Raising a lower bound a few pairs of Majorana operators at a time: one C–H σ bond and one lone pair of methanediol with its C–H6 bond stretched to 1.70 Å

Methanediol (CH₄O₂, SMILES OCO, with its heavy atoms numbered from the left), with its C–H6 bond stretched from 1.10 to 1.70 Å. We keep 4 electrons in 3 localized RHF/def2-SVP orbitals, and freeze the other 22. Filled in the mean field: 1 = p(O3), 2 = σ(C–H6). Empty: 3 = σ*(C–H6).

Let a_p and b_p remove an up and a down electron from orbital p, and E_pq = a_p†a_q + b_p†b_q. Then H = Σ h_pq E_pq + ½ Σ (pq|rs) (E_pq E_rs − δ_qr E_ps) is defined by these rounded integrals, with h_pq = h_qp and (pq|rs) = (qp|rs) = (rs|pq). Any others are set to zero. That can drop small repulsion integrals, apart from their mean field, which we add to h. With that and the rounding, this H is only a model of the active space. Energies are in millihartree.
h11 = −1795, h22 = −1520, h33 = −1203, h12 = 62, h13 = −29, h23 = −114
(11|11) = 745, (11|22) = 258, (11|33) = 291, (22|22) = 531, (22|33) = 512, (33|33) = 534
(12|12) = 3, (13|13) = 15, (23|23) = 159
(11|12) = −9, (11|13) = 67, (11|23) = 58, (22|12) = 3, (22|13) = −28, (22|23) = −2, (33|13) = −26, (33|23) = 23
(12|23) = −18, (13|23) = 5

Number the spin orbitals so that c_p = a_p and c_(p+3) = b_p. Take the Majorana operators x_j = c_j† + c_j and w_j = c_j† − c_j, the second without its usual factor of i, to keep everything real. They all anticommute, and x_j† = x_j, w_j† = −w_j, x_j² = 1 and w_j² = −1. The occupation of spin orbital j is (1 − x_j w_j)/2. Then H is the average of this sum and its image under the exchange of up and down, j ↔ j + 3:
−3093 + 882.5 x1w1 − 56.5 x1w2 + 27.5 x1w3 + 56.5 w1x2 − 27.5 w1x3 + 565.5 x2w2 + 45.5 x2w3 − 45.5 w2x3 + 220 x3w3 + 127.5 x1w1x2w2 + 29 x1w1x2w3 − 29 x1w1w2x3 + 138 x1w1x3w3 + 186.25 x1w1x4w4 − 4.5 x1w2x4w4 + 33.5 x1w3x4w4 + 4.5 w1x2x4w4 − 33.5 w1x3x4w4 + 129 x1w1x5w5 + 29 x1w1x5w6 − 29 x1w1w5x6 + 145.5 x1w1x6w6 − 5 x1x2w2w3 − 2.5 x1w2x3w3 + 0.75 x1w2x4w5 − 1.5 x1w2w4x5 + 1.5 x1w2x5w5 − 9 x1w2x5w6 + 9 x1w2w5x6 + 3.75 x1w3x4w6 − 7.5 x1w3w4x6 − 14 x1w3x5w5 + 2.5 x1w3x5w6 − 2.5 x1w3w5x6 − 13 x1w3x6w6 + 5 w1x2w2x3 + 2.5 w1x2x3w3 + 0.75 w1x2w4x5 − 1.5 w1x2x5w5 + 9 w1x2x5w6 − 9 w1x2w5x6 + 3.75 w1x3w4x6 + 14 w1x3x5w5 − 2.5 w1x3x5w6 + 2.5 w1x3w5x6 + 13 w1x3x6w6 + 176.5 x2w2x3w3 + 132.75 x2w2x5w5 − x2w3x5w5 + w2x3x5w5 + 256 x2w2x6w6 + 39.75 x2w3x5w6 − 79.5 x2w3w5x6 + 11.5 x2w3x6w6 + 39.75 w2x3w5x6 − 11.5 w2x3x6w6 + 133.5 x3w3x6w6

E₀ is the lowest energy of this finite-basis H for N↑ = 2 up and N↓ = 2 down electrons. ⟨H⟩ is linear in the moments, the expectation values of products of Majorana operators. As H is real, we can take the state to be real. Then products that are minus their own adjoint have moment zero, and so do those that change N↑ by an odd number. We also average the state over the exchange, so that images have the same moment. Minimizing ⟨H⟩ over all values of the moments that meet a chosen set of necessary conditions is a semidefinite program, and gives a lower bound (the moment or sum-of-squares hierarchy, or bootstrap).

The conditions that we impose are:
- Box bounds: every moment is within ±1.
- The square O†O has ⟨O†O⟩ ≥ 0 for every real combination O of the operators in a chosen basis, so that their moment matrix ⟨A†B⟩ is positive semidefinite. The basis can hold 1 and any product of two Majorana operators. The matrix has two blocks: mixed, for those that change N↑ by one, and same-spin, for the others. A moment enters the program when it first appears in H or in a condition, so a larger basis can bring new unknowns. So we test a candidate on the known part of its matrix, leaving out the operators whose products with it are new moments.
- Sum rules: ⟨(2N↑ − 4)P⟩ = ⟨(2N↓ − 4)P⟩ = 0 for every operator P that the basis can hold, where 2N↑ = 3 − x1w1 − x2w2 − x3w3 and 2N↓ = 3 − x4w4 − x5w5 − x6w6.

This H is small enough to diagonalize, so we do that first. To make a trial state, we take the main kets of the exact lowest state, and optimize and round their amplitudes. This trial state, which we don't normalize, gives an upper bound. Its kets give the occupations of the spin orbitals, whose creators stand in that order.
ψ = 100|110110⟩ − 21|101101⟩ + 2|011101⟩ + 2|101011⟩ − |011011⟩
Its energy is U ≈ −4361.141, and its correlation energy, counted from its first ket, is 33. By the gap we mean U minus the lower bound, and by a gain or loss a rise or fall of the lower bound. We also use E₀ to judge our progress and decide when to stop.

We start with these operators in the basis:
Block same-spin: 1, x1w1, x2w2, x3w3, x4w4, x5w5, x6w6
The bound is then −4927.

At each step we look for single operators or small groups that would rule out the current minimizer, and shortlist them, mainly by cheap estimates that use ψ. We try each candidate by solving again, and keep the one that raises the bound most per operator. Those that we show or work through are picked afterwards: the winner, and a sample that favours large gains and violations. Choices are made before rounding, and ties or very near ties are broken arbitrarily. Gains, losses and computed bounds follow from the rounded gaps, so a very small gain or loss shows as zero. Moments, matrix entries, weights and other diagnostics are each rounded from unrounded values, so they can disagree in the last digits, or show as zero when small. Numbers are computed in floating point unless they are called proved. Proved bounds are rounded outwards, and the windows between them come from the printed numbers, as do percentages. By the minimizer we mean the optimal moments, taken near their analytic centre if they aren't unique.

The dual solution is a certificate: it writes ⟨H⟩ as the bound plus nonnegative terms, such as weighted squares. A term's slack is its value in ψ, so the slacks add up to the gap and show where the bound, or ψ, falls short. In a tight certificate, an operator's square can therefore have a large weight only if the operator nearly annihilates ψ. A certificate's split into squares isn't unique, so squares that we quote in different places can come from different splits.

Step 1. The gap is 566. We try 30 candidates, and show 8.
(a) The minimizer has ⟨x1w3⟩ = −1 (0.00 in ψ; coefficient 27.5 in ⟨H⟩, counting every term with this moment), ⟨x1w3x4w4⟩ = −1 (0.00 in ψ; coefficient 33.5 in ⟨H⟩) and ⟨x1w1⟩ = −1. For O = x1w3 + x4w4 + 1,
⟨O†O⟩ = 3 + 2⟨x1w3x4w4⟩ + 2⟨x1w3⟩ + 2⟨x1w1⟩ = 3.00 − 2.00 − 2.00 − 2.00 = −3.00, against 1.0 in ψ.
Adding x1w3 would constrain ⟨x1w3x4w4⟩, ⟨x1w3x5w5⟩, ⟨x1w3x6w6⟩, ⟨x1w3⟩ and ⟨x1x2w2w3⟩, whose box-bound terms have slack 28 + 19 + 18 + 14 + 14 = 93. It gains 134.
(b) For O = x1w1 + x4w6 + 1,
⟨O†O⟩ = 3 + 2⟨x1w3x4w4⟩ + 2⟨x1w1⟩ + 2⟨x1w3⟩ = 3.00 − 2.00 − 2.00 − 2.00 = −3.00, against 1.0 in ψ.
Adding x4w6 would constrain ⟨x1w3x4w4⟩, ⟨x1w3x5w5⟩, ⟨x1w3x6w6⟩, ⟨x1w3⟩ and ⟨x1x2w2w3⟩, whose box-bound terms have slack 28 + 19 + 18 + 14 + 14 = 93. It gains 134.
Gains from other candidates: w1x3 → 134; w1x3, w2x3 and x4w6 → 211; x4x5 → 104; x4w5 → 108; w4x6 → 134; x1w4, w1w4 and w1x5 → 9.
We keep x1w3.

Step 2. The gap is 432. We try 29 candidates, and show 9.
(a) The minimizer has ⟨w1x2⟩ = −1 (−0.01 in ψ; coefficient 56.5 in ⟨H⟩), ⟨w1x2x3w3⟩ = 1 (0.01 in ψ; coefficient 2.5 in ⟨H⟩) and ⟨x3w3⟩ = 0.99. For O = w1x2 − x3w3 + 1,
⟨O†O⟩ = 3 − 2⟨w1x2x3w3⟩ + 2⟨w1x2⟩ − 2⟨x3w3⟩ = 3.00 − 2.00 − 2.00 − 1.98 = −2.98, against 1.1 in ψ.
Adding w1x2 would constrain ⟨w1x2⟩, ⟨w1x2x3w3⟩, ⟨w1x2x5w5⟩, ⟨w1x2x6w6⟩ and 2 more, whose box-bound terms have slack 25 + 25 + 4 + 3 + 3 = 60. It gains 109.
(b) The minimizer has ⟨x1w1x2w3⟩ = 1 (0.00 in ψ; coefficient 29 in ⟨H⟩), ⟨x1w1x5w6⟩ = −1 (0.00 in ψ; coefficient 29 in ⟨H⟩) and ⟨x1w1x4w4⟩ = 1. For O = x1w1 − x4w4 + x5w6,
⟨O†O⟩ = 3 − 2⟨x1w1x4w4⟩ + 2⟨x1w1x5w6⟩ − 2⟨x1w1x2w3⟩ = 3.00 − 2.00 − 2.00 − 2.00 = −3.00, against 1.0 in ψ.
Adding x5w6 would constrain ⟨x1w1x5w6⟩, ⟨x2w3x5w5⟩, ⟨x1w3x5w6⟩, ⟨x2w3x6w6⟩ and 2 more, whose box-bound terms have slack 16 + 14 + 2 + 2 + 3 = 37. It gains 41.
Gains from other candidates: x1x2 → 105; x1w2 → 107; x2x3 → 9; x2w3 → 39; w4x5 → 106; w5x6 → 41; x1x4, x1w4 and w2w4 → 9.
We keep w1x2. The new certificate has w1x2 in the square of x2w2 − 0.54 x3w3 + 0.37 w1x2 + 1.5 + …, with weight 68.

Step 3. The gap is 323. We try 28 candidates, and show 12.
Terms with most slack, taking at most one from each block: 80(1 − ⟨x2w3w5x6⟩) has 48; 46(1 − ⟨w1x3x4w4⟩) has 46.
(a) The minimizer has ⟨x1w2w4x5⟩ = 1 (0.00 in ψ; coefficient −1.5 in ⟨H⟩), ⟨x1w2x4w5⟩ = −1 (0.00 in ψ; coefficient 0.75 in ⟨H⟩), ⟨w1x2w4x5⟩ = −1 (0.00 in ψ; coefficient 0.75 in ⟨H⟩) and ⟨x1w1x2w2⟩ = 0.98. For O = x1w2 − w1x2 + x4w5 − w4x5,
⟨O†O⟩ = 4 − 4⟨x1w1x2w2⟩ + 2⟨x1w2x4w5⟩ − 4⟨x1w2w4x5⟩ + 2⟨w1x2w4x5⟩ = 4.00 − 3.92 − 2.00 − 4.00 − 2.00 = −7.92, against 0.38 in ψ.
Adding x1w2, x4w5 and w4x5 would bring in the new moments ⟨x1w3x4w5⟩ and ⟨x1w3w4x5⟩, and constrain ⟨x1w2x4w4⟩, ⟨x1w2x5w5⟩, ⟨x1w2w4x5⟩, ⟨x1w2x4w5⟩ and ⟨w1x2w4x5⟩, whose box-bound terms have slack 5 + 2 + 2 + 1 + 1 = 11. They gain 23, and separately they gain 20, 7 and 1.
(b) The minimizer has ⟨w1x3x4w4⟩ = 1 (0.00 in ψ; coefficient −33.5 in ⟨H⟩) and ⟨w1x3x5w5⟩ = −1 (0.00 in ψ; coefficient 14 in ⟨H⟩). For O = x1w1 − x2w2 − w4x6,
⟨O†O⟩ = 3 − 2⟨x1w1x2w2⟩ − 2⟨w1x3x4w4⟩ + 2⟨w1x3x5w5⟩ = 3.00 − 1.96 − 2.00 − 2.00 = −2.96, against 1.2 in ψ.
Adding w4x6 would bring in the new moment ⟨w1x3w4x5⟩, and constrain ⟨w1x3x4w4⟩, ⟨x1w3w4x6⟩ and ⟨w1x3x5w5⟩, whose box-bound terms have slack 46 + 7 + 1 = 54. It gains 44.
Gains from other candidates: x1w2 → 20; x1w2, w2x3 and x4w5 → 52; w1x3 → 41; x2w3 → 36; w2x3 → 35; x4x5 and w4w5 → 6; x5x6 → 7; x5w6 → 39; w5x6 → 39; x1w5, w1x4 and w1w5 → 4.
We keep w4x6. The new certificate has w4x6 in the square of x2w2 + 0.98 x3w3 + 0.69 x5w5 + 0.27 w4x6 − 0.16 x1w3 + …, with weight 89, and its cross terms with w4x6 supply all of the coefficient −7.5 of ⟨x1w3w4x6⟩ in ⟨H⟩.

Step 4. The gap is 278.8. We try 28 candidates, and show 11.
(a) The minimizer has ⟨x1w2x4w4⟩ = 1 (−0.01 in ψ; coefficient −4.5 in ⟨H⟩), ⟨x1w1⟩ = −0.94 and ⟨x1w2⟩ = 0.15. For O = w1x4 − 0.8 x1w5 + 0.7 x1x4,
⟨O†O⟩ = 2.13 − 1.6⟨x1w2x4w4⟩ + 1.4⟨x1w1⟩ − 1.12⟨x1w2⟩ = 2.13 − 1.60 − 1.32 − 0.17 = −0.96, against 0.73 in ψ.
Adding x1x4, x1w5 and w1x4 would constrain ⟨x1w2x4w4⟩, whose box-bound term has slack 5. They gain 3.5.
(b) The minimizer has ⟨x1w2x5w6⟩ = 1 (0.00 in ψ; coefficient −9 in ⟨H⟩), ⟨x1w2w5x6⟩ = −1 (0.00 in ψ; coefficient 9 in ⟨H⟩), ⟨w1x2x5w6⟩ = −1 (0.00 in ψ; coefficient 9 in ⟨H⟩), ⟨x1w1x2w2⟩ = 0.93, ⟨w1x2w5x6⟩ = 1 and ⟨x2w2x3w3⟩ = −0.94. For O = x1w2 − w1x2 − 0.6 x5w6 + 0.6 w5x6,
⟨O†O⟩ = 2.72 − 2⟨x1w1x2w2⟩ − 1.2⟨x1w2x5w6⟩ + 1.2⟨x1w2w5x6⟩ + 1.2⟨w1x2x5w6⟩ − 1.2⟨w1x2w5x6⟩ − 0.72⟨x2w2x3w3⟩ = 2.72 (diagonal) − 5.98 (cross terms) = −3.26, against 1.6 in ψ.
Adding x1w2, x5w6 and w5x6 would bring in the new moment ⟨w1x3x4w5⟩, and constrain ⟨x1w1x5w6⟩, ⟨x1w1w5x6⟩, ⟨x2w3x5w5⟩, ⟨w2x3x5w5⟩ and 8 more, whose box-bound terms have slack 18 + 18 + 12 + 12 + 47 = 107. They gain 104.3, and separately they gain 11.9, 32.3 and 32.3.
Gains from other candidates: x1w2, x2w3 and w5x6 → 97.7; x1w2, w2x3 and x5w6 → 97.7; w1w2 → 6.2; w2x3 → 30.5; w4x5 → 0.9; w4w6 → 14.8; x5x6 → 0.5; x5w6 → 32.3; w5x6 → 32.3.
We keep x1w2, x5w6 and w5x6. To see why x1w2 and w1x2 go together, note that x1w2|110110⟩ = w1x2|110110⟩. So this ket of ψ is annihilated by x1w2 − w1x2. Its square averages to 0.17 in ψ, against 1.0 for x1w2 alone. The new certificate has x1w2 in the square of x2w2 + 0.93 x3w3 + 0.75 x1w2 − 0.75 w1x2 − 0.14 x5w6 + …, with weight 42, and its cross terms with x1w2 supply all of the coefficient −9 of ⟨x1w2x5w6⟩ in ⟨H⟩.

In tables, O combines the new operators, and perhaps some already in the basis, so that its square has a negative average at the minimizer.

Step 5. The gap is 174.5. We try 24 candidates, and show 8.
The off-diagonal moments that lower the minimizer's energy most, relative to ψ, are ⟨x2w3w5x6⟩ = 1 (0.40 in ψ; coefficient −79.5 in ⟨H⟩), ⟨x2w3x5w6⟩ = −1 (−0.40 in ψ; coefficient 39.75 in ⟨H⟩) and ⟨w2x3w5x6⟩ = −1 (−0.40 in ψ; coefficient 39.75 in ⟨H⟩).
add | O | ⟨O†O⟩ | in ψ | gain
x2w3, w2x3, w2w3 | x2w3 − w4x6 − w5x6 − 0.9 w2x3 + 0.9 w2w3 | −4.6 | 1.6 | 135.1
x2w3, w2x3, w5w6 | x5w6 − 0.7 w4x6 + 0.6 x2w3 − 0.6 w2x3 + 0.6 w5w6 | −2.0 | 1.2 | 136.5
x2w3, w2x3, x5x6 | w5x6 + 0.7 w4x6 − 0.6 x2w3 + 0.6 w2x3 + 0.6 x5x6 | −2.0 | 1.2 | 136.5
x4x5 | x5w6 + 0.9 w5x6 + 0.3 w1x2 + 0.3 x4x5 | −0.11 | 0.19 | 0.1
x4w5 | x1w2 − w1x2 + x4w5 | −2.9 | 1.2 | 1.6
x4x6 | w4x6 − 0.8 x1w3 + 0.8 x4x6 + 0.6 x6w6 | −1.0 | 1.0 | 22.5
w4x5 | x1w2 − w1x2 − w4x5 | −2.9 | 1.2 | 1.6
x1x4, w1x4, w3w6 | x1x4 + 0.7 w1x4 + 0.7 w3w6 | −0.73 | 0.55 | 2.4
We keep x2w3, w2x3 and w5w6.

Step 6. The gap is 38.0. We try 23 candidates, and show 9.
Terms with most slack: the square of x5w5 + 0.99 x6w6 + 0.61 x2w2 + 0.56 x3w3 + … with weight 73 has 17; 3.8(1 + ⟨x1w3x4w6⟩) has 3.7; 3.8(1 + ⟨w1x3w4x6⟩) has 3.7.
(a) The minimizer has ⟨x1w3w4x6⟩ = 0.66 (0.02 in ψ; coefficient −7.5 in ⟨H⟩) and ⟨x3w3⟩ = 0.85. For O = x1w3 − 0.8 x1x3 − 0.6 w4x6,
⟨O†O⟩ = 2 − 1.6⟨x3w3⟩ − 1.2⟨x1w3w4x6⟩ = 2.000 − 1.360 − 0.792 = −0.152, against 0.51 in ψ.
Adding x1x3 would bring in the new moment ⟨x1x3w5w6⟩. It gains 15.7.
(b) The minimizer has ⟨x1w3x4w4⟩ = −0.57 (0.00 in ψ; coefficient 33.5 in ⟨H⟩), ⟨x1w1⟩ = −0.95 and ⟨w1x3⟩ = −0.28. For O = w4x6 + 0.8 x4x6 − 0.7 x1w3 − 0.5 x4w4,
⟨O†O⟩ = 2.38 + 1.6⟨x1w1⟩ − 1.4⟨x1w3w4x6⟩ + 0.8⟨w1x3⟩ + 0.7⟨x1w3x4w4⟩ = 2.38 − 1.52 − 0.92 − 0.22 − 0.40 = −0.68, against 0.75 in ψ.
Adding x4x6 gains 17.1.
Gains from other candidates: x1x2 → 0.8; x2x3 → 1.9; x4w5 → 2.7; x4w6 and w4w6 → 24.2; w4x5 → 2.8; w4w6 → 15.9; x1x4, w1x4 and w3w6 → 2.6.
We keep x4x6. Note that x4x6|110110⟩ = −w4x6|110110⟩. So this ket of ψ is annihilated by x4x6 + w4x6. Its square averages to 0.002 in ψ, against 1.0 for x4x6 alone. The new certificate has x4x6 in the square of x4x6 + 0.96 w4x6 + 0.82 x6w6 + 0.8 x5w5 + …, with weight 44.

Step 7. The gap is 20.86. We try 22 candidates, and show 9.
Terms with most slack: the square of x6w6 + 0.98 x5w5 + 0.57 x3w3 + 0.55 x2w2 + … with weight 136 has 5; 3.8(1 + ⟨x1w3x4w6⟩) has 3.7.
Off the diagonal, the energy is lowered most by ⟨x1w3x4w4⟩ = −0.23 (0.00 in ψ; coefficient 33.5 in ⟨H⟩), ⟨x1w3x4w6⟩ = −1 (−0.02 in ψ; coefficient 3.75 in ⟨H⟩), ⟨w1x3w4x6⟩ = −1 (−0.02 in ψ; coefficient 3.75 in ⟨H⟩) and ⟨x1w3x6w6⟩ = 0.20 (0.00 in ψ; coefficient −13 in ⟨H⟩).
add | O | ⟨O†O⟩ | in ψ | gain
w1x3 | w4x6 + 0.7 w1x3 + 0.7 x4x6 | −0.78 | 0.55 | 8.30
w1x3, x4w6 | x1w3 + w1x3 + x4w6 + w4x6 | −3.7 | 0.34 | 11.93
w1w3 | x1w3 + x4w4 + 0.9 w1w3 + 0.9 | −0.27 | 0.023 | 4.68
x4w5 | x1w2 − w1x2 + x4w5 | −2.7 | 1.2 | 1.54
x4w5, w4x5 | x1w2 − w1x2 + x4w5 − w4x5 | −7.5 | 0.38 | 3.08
x4w6 | x4w6 + 0.7 x1w3 + 0.7 w4x6 | −0.69 | 0.69 | 8.01
x1x4, x1w4, w3w6 | x1x4 + 0.7 x1w4 + 0.7 w3w6 | −0.78 | 0.55 | 2.88
x1x6, w1x6, x3w4 | w1x6 + 0.7 x1x6 + 0.7 x3w4 | −0.78 | 0.55 | 2.88
w1x4, w1w4, x3x6 | w1w4 + 0.7 w1x4 + 0.7 x3x6 | −0.78 | 0.55 | 2.88
We keep w1x3. Note that w1x3|110110⟩ = −x1w3|110110⟩. So this ket of ψ is annihilated by w1x3 + x1w3. Its square averages to 0.17 in ψ, against 1.0 for w1x3 alone. The new certificate has w1x3 in the square of x6w6 + 0.99 x5w5 + 0.66 x3w3 − 0.31 w1x3 − 0.29 x1w3 + …, with weight 52.

Step 8. The gap is 12.56. We try 22 candidates, and show 8.
Off the diagonal, the energy is lowered most by ⟨x1w3x4w6⟩ = −1 (−0.02 in ψ; coefficient 3.75 in ⟨H⟩), ⟨x2w3w5x6⟩ = 0.44 (0.40 in ψ; coefficient −79.5 in ⟨H⟩) and ⟨x1w3x4w4⟩ = −0.07 (0.00 in ψ; coefficient 33.5 in ⟨H⟩).
add | O | ⟨O†O⟩ | in ψ | gain
x4w5, w4x5 | x1w2 − w1x2 + x4w5 − w4x5 | −7.5 | 0.38 | 3.03
x4w6 | x4w6 + 0.7 x1w3 − 0.7 x4x6 | −0.66 | 0.67 | 3.63
w4x5 | x1w2 − w1x2 − w4x5 | −2.8 | 1.2 | 1.55
x1x4, x1w4, w3w6 | x1x4 + 0.7 x1w4 + 0.7 w3w6 | −0.80 | 0.55 | 3.12
x1x4, w1x4, w3w6 | x1x4 + 0.7 w1x4 + 0.7 w3w6 | −0.80 | 0.55 | 3.12
x1x4, w3x6, w3w6 | w3w6 + 0.7 x1x4 − 0.7 w3x6 | −0.66 | 0.67 | 1.97
x1w6, w1w6, w3x4 | x1w6 + 0.7 w1w6 + 0.7 w3x4 | −0.80 | 0.55 | 3.12
x1w6, w3x4, w3w4 | w3x4 + 0.7 x1w6 + 0.7 w3w4 | −0.80 | 0.55 | 3.12
We keep x4w6.

Step 9. The gap is 8.93. We try 22 candidates, and show 7.
Terms with most slack: the square of w5w6 − 0.75 x2w2 + 0.7 x5w6 − 0.89 + … with weight 21 has 3.5; 1.5(1 − ⟨x1w2w4x5⟩) has 1.5; 0.75(1 + ⟨x1w2x4w5⟩) has 0.8.
(a) The minimizer has ⟨x1w2w4x5⟩ = 1 (0.00 in ψ; coefficient −1.5 in ⟨H⟩), ⟨x1w2x4w5⟩ = −1 (0.00 in ψ; coefficient 0.75 in ⟨H⟩), ⟨w1x2w4x5⟩ = −1 (0.00 in ψ; coefficient 0.75 in ⟨H⟩) and ⟨x1w1x2w2⟩ = 0.88. For O = x1w2 − w1x2 + x4w5 − w4x5,
⟨O†O⟩ = 4 − 4⟨x1w1x2w2⟩ + 2⟨x1w2x4w5⟩ − 4⟨x1w2w4x5⟩ + 2⟨w1x2w4x5⟩ = 4.00 − 3.52 − 2.00 − 4.00 − 2.00 = −7.52, against 0.38 in ψ.
Adding x4w5 and w4x5 gains 3.01, and separately they gain 1.48 and 1.55.
(b) For O = x1w2 − w1x2 − w4x5,
⟨O†O⟩ = 3 − 2⟨x1w1x2w2⟩ − 2⟨x1w2w4x5⟩ + 2⟨w1x2w4x5⟩ = 3.00 − 1.76 − 2.00 − 2.00 = −2.76, against 1.2 in ψ.
Adding w4x5 gains 1.55.
Gains from other candidates: w4w6 → 0.76; x1x4, x1w4 and w2x5 → 1.25; x1w4, w1w4 and w2x5 → 1.25; w1x4, w1w4 and x2x5 → 0.63; w1w5, x2x4 and x2w4 → 1.25.
We keep w4x5.

If a square averages to −v at the minimizer, forcing it up to zero should raise the bound by about kv²/2, where k is its stiffness. A new operator often gains more than that, since it allows other squares too. One extra solve gives the stiffness of every square: 1/k = gᵀ(∇²Φ)⁻¹g, where g is the gradient of that average with respect to the independent moments, and Φ = −μ Σ log det is the interior-point solver's barrier, summed over the blocks and scalar inequalities, at the central path's point with μ = gap/200. These estimates can be a poor guide, so we leave them out at steps where box bounds account for much of the gap, and out of a step's table, or its set of worked examples, if that has an estimate far above the gap.

Step 10. The gap is 7.38. We try 22 candidates, and show 8.
(a) The minimizer has ⟨x1w2x4w5⟩ = −1 (0.00 in ψ; coefficient 0.75 in ⟨H⟩) and ⟨x1w1⟩ = −0.99. For O = x1w5 + 0.7 w1w5 + 0.7 w2x4,
⟨O†O⟩ = 1.98 + 1.4⟨x1w1⟩ + 1.4⟨x1w2x4w5⟩ = 1.98 − 1.39 − 1.40 = −0.81, against 0.59 in ψ.
Adding x1w5, w1w5 and w2x4 would give the enlarged matrix the lowest eigenvalue −0.41, whose eigenvector's square has stiffness 32, which suggests a gain of 2.7. They gain 0.63.
(b) The minimizer has ⟨x1w2w4x5⟩ = 0.94 (0.00 in ψ; coefficient −1.5 in ⟨H⟩) and ⟨x1w1x2w2⟩ = 0.88. For O = x1w2 − w1x2 + x4w5,
⟨O†O⟩ = 3 − 2⟨x1w1x2w2⟩ + 2⟨x1w2x4w5⟩ − 2⟨x1w2w4x5⟩ = 3.00 − 1.76 − 2.00 − 1.88 = −2.64, against 1.2 in ψ.
Adding x4w5 would give eigenvalue −1.2 and stiffness 8.5, so we expect 6.1. It gains 1.46.
Gains from other candidates: x1x2 → 0.44; w1w2 → 0.56; x4x5 → 0.69; w4w6 → 0.74; x1x5, w1x5 and w2w4 → 0.39; x1w5, x2x4 and w2x4 → 0.41.
We keep x4w5.

Step 11. The gap is 5.92. We try 12 candidates, and show 6.
Terms with most slack: the square of w5w6 + 0.74 x5w6 − 0.71 x5w5 − 0.89 + … with weight 20 has 3.5.
Off the diagonal, the energy is lowered most by ⟨x2w3w5x6⟩ = 0.434 (0.402 in ψ; coefficient −79.5 in ⟨H⟩), ⟨w2x3w5x6⟩ = −0.45 (−0.40 in ψ; coefficient 39.75 in ⟨H⟩) and ⟨x2w3x5w6⟩ = −0.44 (−0.40 in ψ; coefficient 39.75 in ⟨H⟩).
add | lowest eigenvector of the enlarged matrix | eigenvalue −v | eigenvector's square in ψ | k | kv²/2 | gain
w4w6 | 0.7 x4w6 + 0.5 w4w6 + 0.4 x1w3 + 0.3 w1x3 + … | −0.074 | 0.044 | 46 | 0.13 | 0.77
w1w3 | 0.7 x1w3 + 0.5 w1w3 + 0.4 x4w6 + 0.3 w4x6 + … | −0.073 | 0.041 | 48 | 0.13 | 0.77
w4w5 | 0.6 x4w5 + 0.5 w4w5 − 0.3 w1x2 + 0.3 x1w2 + … | −0.030 | 0.038 | 13 | 0.01 | 0.09
x1x4, x1w4, w3w6 | 0.7 x1x4 + 0.7 x1w4 + 0.2 w3w6 | −0.034 | 0.041 | 160 | 0.09 | 0.05
x1x4, w1x4, w3w6 | 0.7 x1x4 + 0.7 w1x4 + 0.2 w3w6 | −0.034 | 0.041 | 160 | 0.09 | 0.05
x1w6, w1w6, w3x4 | 0.7 x1w6 + 0.7 w1w6 + 0.2 w3x4 | −0.034 | 0.041 | 160 | 0.09 | 0.05
We keep w4w6. Note that w4w6|110110⟩ = −x4w6|110110⟩. So this ket of ψ is annihilated by w4w6 + x4w6. Its square averages to 0.002 in ψ, against 1.0 for w4w6 alone. The new certificate has w4w6 in the square of w4w6 + x4w6 + 0.81 x4x6 + 0.8 w4x6 + …, with weight 155.

Step 12. The gap is 5.15. We try 6 candidates, and show 4.
Gains from some candidates: x2x3 → 0.24; x4x5 → 0.06; w4w5 → 0.07; x5x6 → 0.24.
A larger group can help where its members can't. So when progress is slow, we may also add many of a block's operators at once, and repeatedly drop those that the certificate needs least. Of the groups along the way that are small enough for one step (never over 14) and keep over 15% of the gain that the pruning starts with, we take the one that gains most per operator. Blocks that lack fewer than four operators are left out. A dash means that the operators added gain too little to be worth pruning, or that pruning left no such group.
block | missing operators | gain from all | group left by pruning | its gain | per operator
same-spin | 9 | 0.79 | w1w2, x2x3, x4x5 | 0.75 | 0.25
mixed | 36 | 5.00 | x1x4, x1w4, w1x4, w1w4, w2x6, x3x5, x3w5, w3w5 | 4.66 | 0.58
We keep x1x4, x1w4, w1x4, w1w4, w2x6, x3x5, x3w5 and w3w5.

With 23 operators added, the bound is −4361.634 and the gap is 0.493. We stop here to keep the program small.

Gains from completing one block: same-spin → 0.089; mixed → 0.344.
Putting every allowed operator into the basis would leave a gap of 0.149.

The sum-of-squares certificate for the conditions that we chose, rounded to rational numbers and verified in exact arithmetic, proves E₀ ≥ −4361.634. These are some of its main squares:
weight | operator | slack
175 | w4x6 + x4x6 + 0.26 x2w2 + 0.25 x3w3 + … | 0.129
138 | w5w6 + 0.78 x5w6 − 0.44 x6w6 − 0.36 x5w5 + … | 0.209
45 | w1w4 + 0.99 w1x4 + 0.99 x1w4 + 0.98 x1x4 + … | 0.069
35 | x3w5 + 0.54 x3x5 + 0.4 w2x6 − 0.38 w3w5 + … | 0.069
7.2 | w5x6 + 0.99 x5w6 + 0.57 x6w6 − 0.5 w2x3 + … | 0.008
5.0 | w2x3 + x2w3 + 0.49 x3w3 + 0.33 x2w2 + … | 0.009
Note that w4x6|110110⟩ = −x4x6|110110⟩. So this ket of ψ is annihilated by w4x6 + x4x6. Its square averages to 0.002 in ψ, against 1.0 for w4x6 alone.

With the trial state, we have proved −4361.634 ≤ E₀ ≤ −4361.141, a window of 0.493, or 1.5% of ψ's correlation energy. Our earlier diagonalization gave E₀ ≈ −4361.290, so the lower bound is off by 0.344 and the upper by 0.149.